Li₃He⁹⁺ as a chain with a short middle bond: a lower bound from the local energy of a Jastrow function, built term by term from a shortlist

Two electrons move around these fixed nuclei, with positions (x, y, z) in bohr:
  1: charge 2 at (0, 0, −0.874)
  2: charge 3 at (0, 0, −0.354)
  3: charge 3 at (0, 0, 0.046)
  4: charge 3 at (0, 0, 0.566)
E is the ground-state energy. In atomic units, without the constant repulsion between the nuclei, H = −∇²/2 + V, where ∇ acts on the coordinates of both electrons, u is the distance between them, and V is 1/u plus the sum over electrons and nuclei of −(charge)/(distance). Write Δ for ∇².
A variational calculation with many Gaussians gives −36.905, a little above E (computed). The task is to prove a lower bound without a basis set.

Terms that are alike share a coefficient, and are written as sums:
  Σ is over all the nuclei
  Σ_A is over nucleus 1
  Σ_B is over nucleus 2
  Σ_C is over nucleus 3
  Σ_D is over nucleus 4
  Σ_L is over the pair (1, 2), 0.52 apart
  Σ_M is over the pair (3, 4), 0.52 apart
Inside a sum, a is an electron's distance from the first nucleus and b from the second. So |∇a| = 1 and Δa = 2/a, and c = ∇a·∇b is the cosine of the angle between the directions to the two nuclei. Also r² = x² + y² + z². A term for one electron stands for its sum over both.
Terms for both electrons depend on u and, inside a sum, on the electrons' distances a₁ and a₂ from the nucleus, on Hylleraas's coordinates s = a₁ + a₂ and t = a₁ − a₂, and on the scalar product h of their positions measured from it. In those terms p = a₁a₂, and c is instead h/p, the cosine of the angle between the electrons. Then
  |∇s|² = 2, |∇t|² = 2, |∇u|² = 2, |∇h|² = (s² + t²)/2, ∇s·∇t = 0, ∇s·∇u = s(1 − c)/u, ∇s·∇h = sc, ∇t·∇u = t(1 + c)/u, ∇t·∇h = −tc, ∇u·∇h = −u, Δs = 2s/p, Δt = −2t/p, Δu = 4/u, Δh = 0.
They may also use g = Σ(1/(0.05 + a²)), with a subscript for the electron.

The local energy of φ = exp(−S) is
  W = Hφ/φ = V + ΔS/2 − |∇S|²/2.
For any state ψ, integration by parts gives ⟨ψ|H − W|ψ⟩ = ∫|∇ψ − ψ∇φ/φ|²/2 ≥ 0, so E ≥ inf W (Barta's inequality). Here S must be finite inside the region. It may have cusps, but no kink across a surface, which would add a delta function to W. W is concave in the coefficients of S, so optimizing them is a convex problem with one constraint for each configuration, and only a few constraints are active. Adding a multiple of f to S changes W at the rate Δf/2 − ∇S·∇f. It can raise the best bound by at most its coefficient times the sum of these rates, weighted by the active constraints' Lagrange multipliers. Limits are for ε → 0⁺. Where W diverges, the constraint is that its leading coefficient is not negative, and the rates are those of that coefficient. The rates use the printed coefficients. Multipliers and optimized values are only computed. The multipliers add up to 1, apart from those where W diverges, and negligible ones are left out. “Proved” means that W ≥ the bound was verified for all configurations by interval arithmetic on boxes, with 1/r as a coordinate far away, and with each pole bounded through its coefficient. In six dimensions that is costly, so only the last S is proved. To keep it affordable, the optimization holds the coefficient of each pole at a nucleus above 0.036, and that of 1/u above 0.15. The proved bound is rounded down, and the gaps and the final percentage come from the printed energies.

Start with S = α Σ_A(a) + β Σ_B(a) + γ Σ_C(a) + δ Σ_D(a), a product of orbitals on all the nuclei. W's poles at the nuclei must not be negative, so α ≥ 2, β ≥ 3, γ ≥ 3 and δ ≥ 3. But far away all the ∇a are parallel, so |∇S|² tends to at least 242, and the best bound is only −121. S needs each cusp only near its own nucleus.

The first new term comes from a scan of logarithms and reciprocals of sums over the nuclei, with constants sized from the charges and the variational calculation. Every candidate in turn is added, with all the coefficients roughly optimized, and one is picked by how much of the gap to the computed E it closes, with a penalty for its length. The other candidates shown are sampled afterwards, favouring those that gain, but leaving out any that beat it or nearly tie.

Round 1. About 220 candidates are tried for a term ηf, including these:
  f = ln(Σ_A(exp(−6a)) + 2 Σ_B(exp(−6a)) + Σ_C(exp(−6a)) + Σ_D(exp(−6a))).
  f = ln(Σ(exp(−1.5a))), for which, with m for the sum, ∇m = Σ((−1.5 exp(−1.5a))∇a), Δm = Σ((2.25 − 3/a) exp(−1.5a)) and Δf = Δm/m − |∇m|²/m².
  f = ln(Σ_A(exp(−6a)) + Σ_B(exp(−6a)) + 1.5 Σ_C(exp(−6a)) + Σ_D(exp(−6a))).
  f = ln(Σ(1/(0.5 + a²))), for which, with m for the sum, ∇m = Σ((−2a/(0.5 + a²)²)∇a), Δm = Σ(8a²/(0.5 + a²)³ − 6/(0.5 + a²)²) and Δf = Δm/m − |∇m|²/m².
  f = ln(0.2 Σ_A(exp(−4a)) + Σ_B(exp(−4a)) + Σ_C(exp(−4a)) + Σ_D(exp(−4a))).
With all the coefficients optimized again:
  f | best η | bound
  ln(Σ_A(exp(−6a)) + 2 Σ_B(exp(−6a)) + Σ_C(exp(−6a)) + Σ_D(exp(−6a))) | −0.45 | −40.8
  ln(Σ(exp(−1.5a))) | −4.5 | −39.7
  ln(Σ_A(exp(−6a)) + Σ_B(exp(−6a)) + 1.5 Σ_C(exp(−6a)) + Σ_D(exp(−6a))) | −0.47 | −40.7
  ln(Σ(1/(0.5 + a²))) | no gain (meaning under about 1% of what is left to gain)
  ln(0.2 Σ_A(exp(−4a)) + Σ_B(exp(−4a)) + Σ_C(exp(−4a)) + Σ_D(exp(−4a))) | −0.78 | −38.7
Keep ln(0.2 Σ_A(exp(−4a)) + Σ_B(exp(−4a)) + Σ_C(exp(−4a)) + Σ_D(exp(−4a))), so that S = α Σ_A(a) + β Σ_B(a) + γ Σ_C(a) + δ Σ_D(a) + η ln(0.2 Σ_A(exp(−4a)) + Σ_B(exp(−4a)) + Σ_C(exp(−4a)) + Σ_D(exp(−4a))).
Refined further, the optimum has η ≈ −0.789, δ ≈ 0.571, γ ≈ 0.737, β ≈ 0.514 and α ≈ 0.472, and before rounding gives inf W ≈ −38.7 (computed), which leaves a gap of 1.8 to the computed E.
At the optimum, the active constraints are:
  (1) electron 1 at (0.13, 0, 0.16), 0.17 from nucleus 3; electron 2 at (−0.2, 0, −0.67), 0.29 from nucleus 1; u ≈ 0.89: multiplier 0.38
  (2) electron 1 at (0.04, 0, −0.15), 0.20 from nucleus 3; electron 2 at (0, 0, 0.84), 0.27 from nucleus 4; u ≈ 0.99: multiplier 0.33
  (3) electron 1 at (−0.19, 0, −0.16), 0.27 from nucleus 2; electron 2 at (0.33, 0, 0.12), 0.34 from nucleus 3; u ≈ 0.59: multiplier 0.28
  (4) electron 1 at (0.13, 0, −0.11), 0.20 from nucleus 3; electron 2 at (−0.27, 0, −0.71), 0.32 from nucleus 1; u ≈ 0.72: multiplier 0.01
  (5) electron 1 at (ε, 0, −0.354), on nucleus 2; electron 2 at (0.1, 0, 0.14), 0.14 from nucleus 3; u ≈ 0.50: εW → β − 3.19η − 3 (to three digits), multiplier 0.49

Later terms often gain nothing until others are there, so a larger search, which is not shown, first makes a shortlist. From about 330 simple terms, sized in the same way, it adds many to S, picking each to reduce the mean square of W's shortfall below a goal near the computed E. It then drops the least useful of them until 10 are left, and repeats the adding and dropping twice more.
The later rounds go back to the S of round 1, and only decide in what order to add these terms, and when to stop. Each optimizes roughly with every unused one, then fully with the three that look best, and keeps the best of those. Their pairs are tried too, and the best pair is kept instead if it does clearly better and none of the three gains much alone. Only then are the pairs shown, without near-ties. A few other terms are drawn at random for comparison. They are never kept, and are left out if they nearly tie with the best of the three, or beat it.

Round 2. The shortlist has 10 candidates for a term ζf, and these look best:
  f = Σ(h/(2 + s)), Δf = Σ(−2hs/(p(2 + s)²) − 2sc/(2 + s)² + 4h/(2 + s)³).
  f = ln(Σ_A(exp(−2.5a)) + Σ_B(exp(−2.5a)) + Σ_C(exp(−2.5a)) + 0.5 Σ_D(exp(−2.5a))).
  f = u/(1 + u), Δf = 4/(u(1 + u)) − 8/(1 + u)² + 4u/(1 + u)³.
Others, for comparison:
  f = Σ_C(ln(0.1 + a²)), Δf = Σ_C(6/(0.1 + a²) − 4a²/(0.1 + a²)²).
  f = ln(Σ_A(exp(−1.5a)) + 0.03 Σ_B(exp(−1.5a)) + Σ_C(exp(−1.5a)) + Σ_D(exp(−1.5a))).
  f = (g₁ + g₂)/(0.5 + u).
With all the coefficients optimized again:
  f | rates at (1), (2), (3), (4), (5) | weighted sum | best ζ | bound
  Σ(h/(2 + s)) | 3.6, 1.2, 2.4, 1.4, 0 | 2.5 | 0.14 | −38.52
  ln(Σ_A(exp(−2.5a)) + Σ_B(exp(−2.5a)) + Σ_C(exp(−2.5a)) + 0.5 Σ_D(exp(−2.5a))) | −2.9, −0.091, 2.4, −2.2, −1.5 | −1.2 | −0.25 | −38.54
  u/(1 + u) | −1.6, −1.3, −1.9, −1.2, 0 | −1.6 | −0.43 | −38.24
  Σ_C(ln(0.1 + a²)) | 4.1, 5.3, 0.10, 4.2, 0 | 3.4 | 0.019 | −38.64
  ln(Σ_A(exp(−1.5a)) + 0.03 Σ_B(exp(−1.5a)) + Σ_C(exp(−1.5a)) + Σ_D(exp(−1.5a))) | −3.5, 0.54, 1.1, −1.6, −0.035 | −0.88 | −0.14 | −38.63
  (g₁ + g₂)/(0.5 + u) | 160, 52, 420, 160, 0 | 200 | 0.0014 | −38.54
Keep u/(1 + u), so that S = α Σ_A(a) + β Σ_B(a) + γ Σ_C(a) + δ Σ_D(a) + η ln(0.2 Σ_A(exp(−4a)) + Σ_B(exp(−4a)) + Σ_C(exp(−4a)) + Σ_D(exp(−4a))) + ζu/(1 + u).
Refined further, the optimum has ζ ≈ −0.425, η ≈ −0.776, δ ≈ 0.546, γ ≈ 0.804, β ≈ 0.557 and α ≈ 0.478, and before rounding gives inf W ≈ −38.24 (computed), which leaves a gap of 1.3.
At the optimum, the active constraints are:
  (1) electron 1 at (0.12, 0, −0.16), 0.23 from nucleus 2; electron 2 at (0.01, 0, 0.81), 0.24 from nucleus 4; u ≈ 0.98: multiplier 0.38
  (2) electron 1 at (0.13, 0, −0.19), 0.21 from nucleus 2; electron 2 at (0.18, 0, 0.2), 0.24 from nucleus 3; u ≈ 0.39: multiplier 0.21
  (3) electron 1 at (0.16, 0.01, 0.17), 0.20 from nucleus 3; electron 2 at (0.21, 0, −0.7), 0.27 from nucleus 1; u ≈ 0.87: multiplier 0.21
  (4) electron 1 at (0.14, 0, −0.1), 0.20 from nucleus 3; electron 2 at (0.23, 0, −0.72), 0.28 from nucleus 1; u ≈ 0.63: multiplier 0.2
  (5) electron 1 at (0.13, 0, −0.15), 0.24 from nuclei 2 and 3; electron 2 at (0.13 − 0.8ε, 0.1ε, −0.15 − 0.6ε), 0.24 from nuclei 2 and 3; u → 0: εW → 1.99ζ + 0.995 (to three digits), multiplier 0.26
  (6) electron 1 at (ε, 0, −0.354), on nucleus 2; electron 2 at (0.33, 0, 0.12), 0.34 from nucleus 3; u ≈ 0.58: εW → β − 3.19η − 3 (to three digits), multiplier 0.14

Round 3. The shortlist has nine candidates for a term κf, and these look best:
  f = ln(Σ_A(exp(−2.5a)) + Σ_B(exp(−2.5a)) + Σ_C(exp(−2.5a)) + 0.5 Σ_D(exp(−2.5a))).
  f = Σ(t²/(0.5 + u)), Δf = Σ(4/(0.5 + u) − 4t²/(p(0.5 + u)) − 4t²(2 + c)/(u(0.5 + u)²) + 4t²/(0.5 + u)³).
  f = ln(10 Σ_A(exp(−4a)) + Σ_B(exp(−4a)) + Σ_C(exp(−4a)) + Σ_D(exp(−4a))).
Others, for comparison:
  f = Σ_B(1/(0.3 + s)), Δf = Σ_B(4/(0.3 + s)³ − 2s/(p(0.3 + s)²)).
  f = Σ_B(u²/(0.5 + s + u)²), Δf = Σ_B(12/(0.5 + s + u)² − 8s(1 − c)/(0.5 + s + u)³ − 24u/(0.5 + s + u)³ − 4su²/(p(0.5 + s + u)³) + 12su(1 − c)/(0.5 + s + u)⁴ + 24u²/(0.5 + s + u)⁴).
With all the coefficients optimized again:
  f | rates at (1), (2), (3), (4), (5), (6) | weighted sum | best κ | bound
  ln(Σ_A(exp(−2.5a)) + Σ_B(exp(−2.5a)) + Σ_C(exp(−2.5a)) + 0.5 Σ_D(exp(−2.5a))) | 2.2, −4.2, −1.3, −3.1, 0, −1.5 | −1.1 | −0.35 | −38.03
  Σ(t²/(0.5 + u)) | −14, −3.5, −9.5, −8.0, 0, −1.1 | −9.8 | −0.056 | −37.98
  ln(10 Σ_A(exp(−4a)) + Σ_B(exp(−4a)) + Σ_C(exp(−4a)) + Σ_D(exp(−4a))) | 3.8, −1.2, −12, −12, 0, −1.6 | −4.0 | −0.061 | −38.06
  Σ_B(1/(0.3 + s)) | 0.81, −0.58, 2.5, 0.93, 0, −1.3 | 0.72 | no gain
  Σ_B(u²/(0.5 + s + u)²) | −0.45, 0.80, −0.33, −0.047, 0, −0.15 | −0.10 | no gain
Keep Σ(t²/(0.5 + u)), so that S = α Σ_A(a) + β Σ_B(a) + γ Σ_C(a) + δ Σ_D(a) + η ln(0.2 Σ_A(exp(−4a)) + Σ_B(exp(−4a)) + Σ_C(exp(−4a)) + Σ_D(exp(−4a))) + ζu/(1 + u) + κ Σ(t²/(0.5 + u)).
Refined further, the optimum has κ ≈ −0.0563, ζ ≈ −0.414, η ≈ −0.75, δ ≈ 0.591, γ ≈ 0.783, β ≈ 0.64 and α ≈ 0.482, and before rounding gives inf W ≈ −37.98 (computed), which leaves a gap of 1.1.
At the optimum, the active constraints are:
  (1) electron 1 at (0.18, 0.001, 0.157), 0.21 from nucleus 3; electron 2 at (0.195, 0, −0.186), 0.26 from nucleus 2; u ≈ 0.34: multiplier 0.494
  (2) electron 1 at (0.27, 0, 0.08), 0.27 from nucleus 3; electron 2 at (−0.29, 0, −0.73), 0.32 from nucleus 1; u ≈ 0.98: multiplier 0.47
  (3) electron 1 at (0, 0, 0.79), 0.22 from nucleus 4; electron 2 at (0, 0, −1.12), 0.25 from nucleus 1; u ≈ 1.9: multiplier 0.03
  (4) electron 1 at (0.23, 0, 0.15), 0.25 from nucleus 3; electron 2 at (−0.24, 0, −0.16), 0.31 from nucleus 2; u ≈ 0.56: multiplier 0.006
  (5) electron 1 at (ε², 0, −0.354), on nucleus 2; electron 2 at (ε, 0, −0.354 − 0.2ε), on nucleus 2; u → 0: ε²W → β − 3.19η − 3 (to three digits), multiplier 1.2
  (6) electron 1 at (ε², 0, 0.046), on nucleus 3; electron 2 at (0.3ε, 0, 0.046 − ε), on nucleus 3; u → 0: ε²W → γ − 3η − 3 (to three digits), multiplier 0.54

Round 4. The shortlist has eight candidates for a term νf, and these look best:
  f = ln(10 Σ_A(exp(−4a)) + Σ_B(exp(−4a)) + Σ_C(exp(−4a)) + Σ_D(exp(−4a))).
  f = ln(Σ_A(exp(−2.5a)) + Σ_B(exp(−2.5a)) + Σ_C(exp(−2.5a)) + 0.5 Σ_D(exp(−2.5a))).
  f = Σ(t²/(2 + s)³), Δf = Σ(4/(2 + s)³ − 4t²/(p(2 + s)³) − 6st²/(p(2 + s)⁴) + 24t²/(2 + s)⁵).
Others, for comparison:
  f = Σ_M(1/(0.1 + ab)), Δf = Σ_M(−2a/(b(0.1 + ab)²) − 2b/(a(0.1 + ab)²) − 2c/(0.1 + ab)² + 2a²/(0.1 + ab)³ + 2b²/(0.1 + ab)³ + 4abc/(0.1 + ab)³).
  f = Σ_L((a − b)²), Δf = Σ_L(12 − 4a/b − 4b/a − 4c).
  f = ln(Σ_A(exp(−1.5a)) + 0.7 Σ_B(exp(−1.5a)) + Σ_C(exp(−1.5a)) + Σ_D(exp(−1.5a))).
  f = Σ_A(t²/(0.5 + s + u)²), Δf = Σ_A(4/(0.5 + s + u)² − 4t²/(p(0.5 + s + u)²) − 8t²(2 + c)/(u(0.5 + s + u)³) − 4st²/(p(0.5 + s + u)³) + 12st²(1 − c)/(u(0.5 + s + u)⁴) + 24t²/(0.5 + s + u)⁴).
With all the coefficients optimized again:
  f | rates at (1), (2), (3), (4), (5), (6) | weighted sum | best ν | bound
  ln(10 Σ_A(exp(−4a)) + Σ_B(exp(−4a)) + Σ_C(exp(−4a)) + Σ_D(exp(−4a))) | 1.9, 0.37, 12, 6.0, −1.6, −2.5 | −1.8 | −0.039 | −37.92
  ln(Σ_A(exp(−2.5a)) + Σ_B(exp(−2.5a)) + Σ_C(exp(−2.5a)) + 0.5 Σ_D(exp(−2.5a))) | −1.7, 4.4, 12, 1.4, −1.5, −1.6 | −1.1 | −0.22 | −37.86
  Σ(t²/(2 + s)³) | 0.21, 0.037, 0.19, 0.23, 0, 0 | 0.13 | 0.83 | −37.90
  Σ_M(1/(0.1 + ab)) | 18.7, 31.8, 63.1, 33.6, 0, −52.0 | −1.8 | no gain
  Σ_L((a − b)²) | −0.88, 0.49, −3.2, −0.12, −1.0, 0 | −1.5 | −0.099 | −37.89
  ln(Σ_A(exp(−1.5a)) + 0.7 Σ_B(exp(−1.5a)) + Σ_C(exp(−1.5a)) + Σ_D(exp(−1.5a))) | −1.4, 2.5, 7.7, 0.31, −0.54, −0.72 | −0.32 | −0.38 | −37.91
  Σ_A(t²/(0.5 + s + u)²) | −0.021, 0.043, 0.53, 0.14, 0, 0 | 0.027 | no gain
Keep ln(Σ_A(exp(−2.5a)) + Σ_B(exp(−2.5a)) + Σ_C(exp(−2.5a)) + 0.5 Σ_D(exp(−2.5a))), so that S = α Σ_A(a) + β Σ_B(a) + γ Σ_C(a) + δ Σ_D(a) + η ln(0.2 Σ_A(exp(−4a)) + Σ_B(exp(−4a)) + Σ_C(exp(−4a)) + Σ_D(exp(−4a))) + ζu/(1 + u) + κ Σ(t²/(0.5 + u)) + ν ln(Σ_A(exp(−2.5a)) + Σ_B(exp(−2.5a)) + Σ_C(exp(−2.5a)) + 0.5 Σ_D(exp(−2.5a))).
Refined further, the optimum has ν ≈ −0.212, κ ≈ −0.0409, ζ ≈ −0.397, η ≈ −0.653, δ ≈ 0.566, γ ≈ 0.745, β ≈ 0.637 and α ≈ 0.325, and before rounding gives inf W ≈ −37.86 (computed), which leaves a gap of 0.96.
At the optimum, the active constraints with the largest multipliers, apart from those where W diverges, are:
  (1) electron 1 at (0.19, 0, 0.11), 0.20 from nucleus 3; electron 2 at (0.22, 0, −0.24), 0.25 from nucleus 2; u ≈ 0.35: multiplier 0.25
  (2) electron 1 at (0, 0, 0.74), 0.17 from nucleus 4; electron 2 at (0.25, 0, −0.18), 0.30 from nucleus 2; u ≈ 0.95: multiplier 0.23
  (3) electron 1 at (0.17, 0, 0.03), 0.17 from nucleus 3; electron 2 at (0.23, 0, −0.27), 0.24 from nucleus 2; u ≈ 0.31: multiplier 0.19
  (4) electron 1 at (0.22, 0.01, −0.03), 0.23 from nucleus 3; electron 2 at (−0.22, 0, −0.6), 0.33 from nucleus 2; u ≈ 0.72: multiplier 0.17

Round 5. The shortlist has seven candidates for a term τf, and these look best:
  f = Σ_M(ln(a + b)), Δf = Σ_M(2/(a(a + b)) + 2/(b(a + b)) − 2(1 + c)/(a + b)²).
  f = Σ(t²/(2 + s)³).
  f = Σ_B(√(0.3 + a²)), Δf = Σ_B(3/√(0.3 + a²) − a²/((0.3 + a²)√(0.3 + a²))).
Others, for comparison:
  f = Σ_A(ln(0.3 + s)), Δf = Σ_A(2s/(p(0.3 + s)) − 2/(0.3 + s)²).
  f = ln(Σ_A(exp(−3a)) + 0.2 Σ_B(exp(−3a)) + Σ_C(exp(−3a)) + Σ_D(exp(−3a))).
With all the coefficients optimized again:
  f | best τ | bound
  Σ_M(ln(a + b)) | −0.055 | −37.78
  Σ(t²/(2 + s)³) | 1.1 | −37.76
  Σ_B(√(0.3 + a²)) | 0.69 | −37.71
  Σ_A(ln(0.3 + s)) | no gain
  ln(Σ_A(exp(−3a)) + 0.2 Σ_B(exp(−3a)) + Σ_C(exp(−3a)) + Σ_D(exp(−3a))) | no gain
Keep Σ_B(√(0.3 + a²)), so that S = α Σ_A(a) + β Σ_B(a) + γ Σ_C(a) + δ Σ_D(a) + η ln(0.2 Σ_A(exp(−4a)) + Σ_B(exp(−4a)) + Σ_C(exp(−4a)) + Σ_D(exp(−4a))) + ζu/(1 + u) + κ Σ(t²/(0.5 + u)) + ν ln(Σ_A(exp(−2.5a)) + Σ_B(exp(−2.5a)) + Σ_C(exp(−2.5a)) + 0.5 Σ_D(exp(−2.5a))) + τ Σ_B(√(0.3 + a²)).
Refined further, the optimum has τ ≈ 0.669, ν ≈ −0.556, κ ≈ −0.0399, ζ ≈ −0.425, η ≈ −0.572, δ ≈ 0.436, γ ≈ 0.451, β ≈ 0.385 and α ≈ −0.0479, and before rounding gives inf W ≈ −37.71 (computed), which leaves a gap of 0.81.
At the optimum, the active constraints with the largest multipliers, apart from those where W diverges, are:
  (1) electron 1 at (0.22, 0, 0.16), 0.25 from nucleus 3; electron 2 at (0.22, 0, −0.19), 0.27 from nucleus 2; u ≈ 0.35: multiplier 0.3
  (2) electron 1 at (−0.35, 0, 0.11), 0.36 from nucleus 3; electron 2 at (0.39, 0, −0.1), 0.42 from nucleus 3; u ≈ 0.77: multiplier 0.26
  (3) electron 1 at (0.03, 0, −0.53), 0.18 from nucleus 2; electron 2 at (0.25, 0, 0.13), 0.26 from nucleus 3; u ≈ 0.70: multiplier 0.2
  (4) electron 1 at (0.15, 0, 0.04), 0.15 from nucleus 3; electron 2 at (0.38, 0, −0.17), 0.42 from nucleus 2; u ≈ 0.31: multiplier 0.18

Round 6. The shortlist has six candidates for a term ξf, and these look best:
  f = ln(10 Σ_A(exp(−4a)) + Σ_B(exp(−4a)) + Σ_C(exp(−4a)) + Σ_D(exp(−4a))).
  f = ln(Σ_A(exp(−6a)) + Σ_B(exp(−6a)) + Σ_C(exp(−6a)) + 2 Σ_D(exp(−6a))).
  f = Σ(t²/(2 + s)³).
Others, for comparison:
  f = (g₁ + g₂)/(0.5 + u).
  f = Σ_L(ab/(0.1 + a + b)), Δf = Σ_L(2a/(b(0.1 + a + b)) + 2b/(a(0.1 + a + b)) + 2c/(0.1 + a + b) − 2a(2 + c)/(0.1 + a + b)² − 2b(2 + c)/(0.1 + a + b)² + 4ab(1 + c)/(0.1 + a + b)³).
With all the coefficients optimized again:
  f | best ξ | bound
  ln(10 Σ_A(exp(−4a)) + Σ_B(exp(−4a)) + Σ_C(exp(−4a)) + Σ_D(exp(−4a))) | 0.071 | −37.67
  ln(Σ_A(exp(−6a)) + Σ_B(exp(−6a)) + Σ_C(exp(−6a)) + 2 Σ_D(exp(−6a))) | 0.067 | −37.62
  Σ(t²/(2 + s)³) | 0.71 | −37.67
  (g₁ + g₂)/(0.5 + u) | 0.00016 | −37.70
  Σ_L(ab/(0.1 + a + b)) | no gain
Keep ln(Σ_A(exp(−6a)) + Σ_B(exp(−6a)) + Σ_C(exp(−6a)) + 2 Σ_D(exp(−6a))), so that S = α Σ_A(a) + β Σ_B(a) + γ Σ_C(a) + δ Σ_D(a) + η ln(0.2 Σ_A(exp(−4a)) + Σ_B(exp(−4a)) + Σ_C(exp(−4a)) + Σ_D(exp(−4a))) + ζu/(1 + u) + κ Σ(t²/(0.5 + u)) + ν ln(Σ_A(exp(−2.5a)) + Σ_B(exp(−2.5a)) + Σ_C(exp(−2.5a)) + 0.5 Σ_D(exp(−2.5a))) + τ Σ_B(√(0.3 + a²)) + ξ ln(Σ_A(exp(−6a)) + Σ_B(exp(−6a)) + Σ_C(exp(−6a)) + 2 Σ_D(exp(−6a))).
Refined further, the optimum has ξ ≈ 0.0632, τ ≈ 0.745, ν ≈ −0.76, κ ≈ −0.031, ζ ≈ −0.395, η ≈ −0.607, δ ≈ 0.347, γ ≈ 0.354, β ≈ 0.304 and α ≈ −0.171, and before rounding gives inf W ≈ −37.62 (computed), which leaves a gap of 0.72.
At the optimum, the active constraints with the largest multipliers, apart from those where W diverges, are:
  (1) electron 1 at (0.35, 0, 0.05), 0.35 from nucleus 3; electron 2 at (−0.35, 0, 0.05), 0.35 from nucleus 3; u ≈ 0.70: multiplier 0.344
  (2) electron 1 at (0.15, 0, 0.04), 0.15 from nucleus 3; electron 2 at (0.3, 0, −0.35), 0.30 from nucleus 2; u ≈ 0.42: multiplier 0.21
  (3) electron 1 at (0.12, 0, 0.07), 0.12 from nucleus 3; electron 2 at (0.44, 0, 0.15), 0.45 from nucleus 3; u ≈ 0.33: multiplier 0.18
  (4) electron 1 at (0.14, 0, 0.04), 0.14 from nucleus 3; electron 2 at (0.34, 0, −0.32), 0.34 from nucleus 2; u ≈ 0.41: multiplier 0.09

Round 7. The shortlist has five candidates for a term θf, and these look best:
  f = ln(10 Σ_A(exp(−4a)) + Σ_B(exp(−4a)) + Σ_C(exp(−4a)) + Σ_D(exp(−4a))).
  f = Σ_B(ln(0.1 + a²)), Δf = Σ_B(6/(0.1 + a²) − 4a²/(0.1 + a²)²).
  f = Σ_M(ln(a + b)).
Another, for comparison:
  f = Σ(t²/(2 + s + u)), Δf = Σ(4/(2 + s + u) − 4t²/(p(2 + s + u)) − 4t²(2 + c)/(u(2 + s + u)²) − 2st²/(p(2 + s + u)²) + 4st²(1 − c)/(u(2 + s + u)³) + 8t²/(2 + s + u)³).
With all the coefficients optimized again:
  f | best θ | bound
  ln(10 Σ_A(exp(−4a)) + Σ_B(exp(−4a)) + Σ_C(exp(−4a)) + Σ_D(exp(−4a))) | 0.094 | −37.55
  Σ_B(ln(0.1 + a²)) | −0.015 | −37.59
  Σ_M(ln(a + b)) | −0.067 | −37.56
  Σ(t²/(2 + s + u)) | 0.088 | −37.60
Keep ln(10 Σ_A(exp(−4a)) + Σ_B(exp(−4a)) + Σ_C(exp(−4a)) + Σ_D(exp(−4a))), so that S = α Σ_A(a) + β Σ_B(a) + γ Σ_C(a) + δ Σ_D(a) + η ln(0.2 Σ_A(exp(−4a)) + Σ_B(exp(−4a)) + Σ_C(exp(−4a)) + Σ_D(exp(−4a))) + ζu/(1 + u) + κ Σ(t²/(0.5 + u)) + ν ln(Σ_A(exp(−2.5a)) + Σ_B(exp(−2.5a)) + Σ_C(exp(−2.5a)) + 0.5 Σ_D(exp(−2.5a))) + τ Σ_B(√(0.3 + a²)) + ξ ln(Σ_A(exp(−6a)) + Σ_B(exp(−6a)) + Σ_C(exp(−6a)) + 2 Σ_D(exp(−6a))) + θ ln(10 Σ_A(exp(−4a)) + Σ_B(exp(−4a)) + Σ_C(exp(−4a)) + Σ_D(exp(−4a))).
Refined further, the optimum has θ ≈ 0.0925, ξ ≈ 0.0834, τ ≈ 1.14, ν ≈ −1.27, κ ≈ −0.047, ζ ≈ −0.397, η ≈ −0.57, δ ≈ 0.205, γ ≈ 0.0352, β ≈ −0.0787 and α ≈ −0.347, and before rounding gives inf W ≈ −37.55 (computed), which leaves a gap of 0.65.
At the optimum, the active constraints with the largest multipliers, apart from those where W diverges, are:
  (1) electron 1 at (0.28, 0, 0.13), 0.29 from nucleus 3; electron 2 at (−0.38, 0, −0.41), 0.38 from nucleus 2; u ≈ 0.85: multiplier 0.3693
  (2) electron 1 at (0.14, 0, 0.01), 0.14 from nucleus 3; electron 2 at (0.27, 0, −0.39), 0.27 from nucleus 2; u ≈ 0.42: multiplier 0.26
  (3) electron 1 at (0.133, 0, 0.082), 0.14 from nucleus 3; electron 2 at (0.308, 0, 0.347), 0.38 from nucleus 4; u ≈ 0.32: multiplier 0.19
  (4) electron 1 at (0.32, 0, 0.24), 0.37 from nucleus 3; electron 2 at (−0.37, 0, −0.39), 0.37 from nucleus 2; u ≈ 0.93: multiplier 0.09

Round 8. The shortlist has four candidates for a term ωf, and these look best:
  f = Σ_M(ln(a + b)).
  f = Σ_B(ln(0.1 + a²)).
  f = Σ(t²/(2 + s)³).
Others, for comparison:
  f = Σ(u²/(0.5 + s)³), Δf = Σ(12/(0.5 + s)³ − 12s(1 − c)/(0.5 + s)⁴ − 6su²/(p(0.5 + s)⁴) + 24u²/(0.5 + s)⁵).
  f = z²/√(0.03 + r²), Δf = −7z²/((0.03 + r²)√(0.03 + r²)) + 3r²z²/((0.03 + r²)²√(0.03 + r²)) + 2/√(0.03 + r²).
With all the coefficients optimized again:
  f | best ω | bound
  Σ_M(ln(a + b)) | −0.045 | −37.52
  Σ_B(ln(0.1 + a²)) | −0.011 | −37.52
  Σ(t²/(2 + s)³) | 0.77 | −37.49
  Σ(u²/(0.5 + s)³) | 0.012 | −37.54
  z²/√(0.03 + r²) | 0.034 | −37.52
Some pairs, as ωf + σg:
  f | g | best ω, σ | bound
  Σ(t²/(2 + s)³) | Σ_M(ln(a + b)) | 0.87, −0.042 | −37.46
  Σ_B(ln(0.1 + a²)) | Σ_M(ln(a + b)) | −0.024, −0.050 | −37.47
Keep Σ(t²/(2 + s)³) and Σ_M(ln(a + b)), so that S = α Σ_A(a) + β Σ_B(a) + γ Σ_C(a) + δ Σ_D(a) + η ln(0.2 Σ_A(exp(−4a)) + Σ_B(exp(−4a)) + Σ_C(exp(−4a)) + Σ_D(exp(−4a))) + ζu/(1 + u) + κ Σ(t²/(0.5 + u)) + ν ln(Σ_A(exp(−2.5a)) + Σ_B(exp(−2.5a)) + Σ_C(exp(−2.5a)) + 0.5 Σ_D(exp(−2.5a))) + τ Σ_B(√(0.3 + a²)) + ξ ln(Σ_A(exp(−6a)) + Σ_B(exp(−6a)) + Σ_C(exp(−6a)) + 2 Σ_D(exp(−6a))) + θ ln(10 Σ_A(exp(−4a)) + Σ_B(exp(−4a)) + Σ_C(exp(−4a)) + Σ_D(exp(−4a))) + ω Σ(t²/(2 + s)³) + σ Σ_M(ln(a + b)).
Refined further, the optimum has σ ≈ −0.0418, ω ≈ 0.871, θ ≈ 0.0869, ξ ≈ 0.0971, τ ≈ 1.01, ν ≈ −1.27, κ ≈ −0.0705, ζ ≈ −0.421, η ≈ −0.598, δ ≈ 0.229, γ ≈ 0.118, β ≈ −0.0949 and α ≈ −0.306, and before rounding gives inf W ≈ −37.46 (computed), which leaves a gap of 0.56.
At the optimum, the active constraints with the largest multipliers, apart from those where W diverges, are:
  (1) electron 1 at (0.22, 0, 0.08), 0.22 from nucleus 3; electron 2 at (−0.44, 0, −0.4), 0.44 from nucleus 2; u ≈ 0.82: multiplier 0.43
  (2) electron 1 at (0.126, 0, 0.005), 0.13 from nucleus 3; electron 2 at (0.347, 0, −0.29), 0.35 from nucleus 2; u ≈ 0.37: multiplier 0.21
  (3) electron 1 at (−0.32, 0, −0.39), 0.32 from nucleus 2; electron 2 at (0.27, 0, 0.3), 0.37 from nucleus 3; u ≈ 0.91: multiplier 0.19
  (4) electron 1 at (0.1, 0, −0.02), 0.12 from nucleus 3; electron 2 at (0.12, 0, −0.27), 0.15 from nucleus 2; u ≈ 0.25: multiplier 0.06

Round 9. The shortlist has two candidates for a term λf:
  f = Σ(h/(2 + s)).
  f = Σ_B(ln(0.1 + a²)).
With all the coefficients optimized again:
  f | best λ | bound
  Σ(h/(2 + s)) | 0.028 | −37.42
  Σ_B(ln(0.1 + a²)) | −0.011 | −37.43
One pair, as λf + μg:
  f | g | best λ, μ | bound
  Σ(h/(2 + s)) | Σ_B(ln(0.1 + a²)) | 0.051, −0.020 | −37.36
Keep Σ(h/(2 + s)) and Σ_B(ln(0.1 + a²)), so that S = α Σ_A(a) + β Σ_B(a) + γ Σ_C(a) + δ Σ_D(a) + η ln(0.2 Σ_A(exp(−4a)) + Σ_B(exp(−4a)) + Σ_C(exp(−4a)) + Σ_D(exp(−4a))) + ζu/(1 + u) + κ Σ(t²/(0.5 + u)) + ν ln(Σ_A(exp(−2.5a)) + Σ_B(exp(−2.5a)) + Σ_C(exp(−2.5a)) + 0.5 Σ_D(exp(−2.5a))) + τ Σ_B(√(0.3 + a²)) + ξ ln(Σ_A(exp(−6a)) + Σ_B(exp(−6a)) + Σ_C(exp(−6a)) + 2 Σ_D(exp(−6a))) + θ ln(10 Σ_A(exp(−4a)) + Σ_B(exp(−4a)) + Σ_C(exp(−4a)) + Σ_D(exp(−4a))) + ω Σ(t²/(2 + s)³) + σ Σ_M(ln(a + b)) + λ Σ(h/(2 + s)) + μ Σ_B(ln(0.1 + a²)).
Refined further, the optimum has μ ≈ −0.02, λ ≈ 0.0505, σ ≈ −0.03, ω ≈ 1.22, θ ≈ 0.123, ξ ≈ 0.0818, τ ≈ 0.936, ν ≈ −1.24, κ ≈ −0.0931, ζ ≈ −0.362, η ≈ −0.59, δ ≈ 0.256, γ ≈ 0.165, β ≈ −0.0374 and α ≈ −0.164, and before rounding gives inf W ≈ −37.36 (computed), which leaves a gap of 0.46.

With the coefficients rounded one at a time, optimizing the rest again, and with room left for the interval arithmetic,
  S = −0.195 Σ_A(a) − 0.048 Σ_B(a) + 0.139 Σ_C(a) + 0.26 Σ_D(a) − 0.58 ln(0.2 Σ_A(exp(−4a)) + Σ_B(exp(−4a)) + Σ_C(exp(−4a)) + Σ_D(exp(−4a))) − 0.35u/(1 + u) − 0.09 Σ(t²/(0.5 + u)) − 1.25 ln(Σ_A(exp(−2.5a)) + Σ_B(exp(−2.5a)) + Σ_C(exp(−2.5a)) + 0.5 Σ_D(exp(−2.5a))) + Σ_B(√(0.3 + a²)) + 0.08 ln(Σ_A(exp(−6a)) + Σ_B(exp(−6a)) + Σ_C(exp(−6a)) + 2 Σ_D(exp(−6a))) + 0.12 ln(10 Σ_A(exp(−4a)) + Σ_B(exp(−4a)) + Σ_C(exp(−4a)) + Σ_D(exp(−4a))) + Σ(t²/(2 + s)³) − 0.03 Σ_M(ln(a + b)) + 0.05 Σ(h/(2 + s)) − 0.02 Σ_B(ln(0.1 + a²))
is proved to give E ≥ −37.45. Less room was tried first, but a trial run of the proof failed or looked too costly. Without the electrons' repulsion the energy would be −39.23 (computed), so the bound recovers about 77% of what the repulsion adds.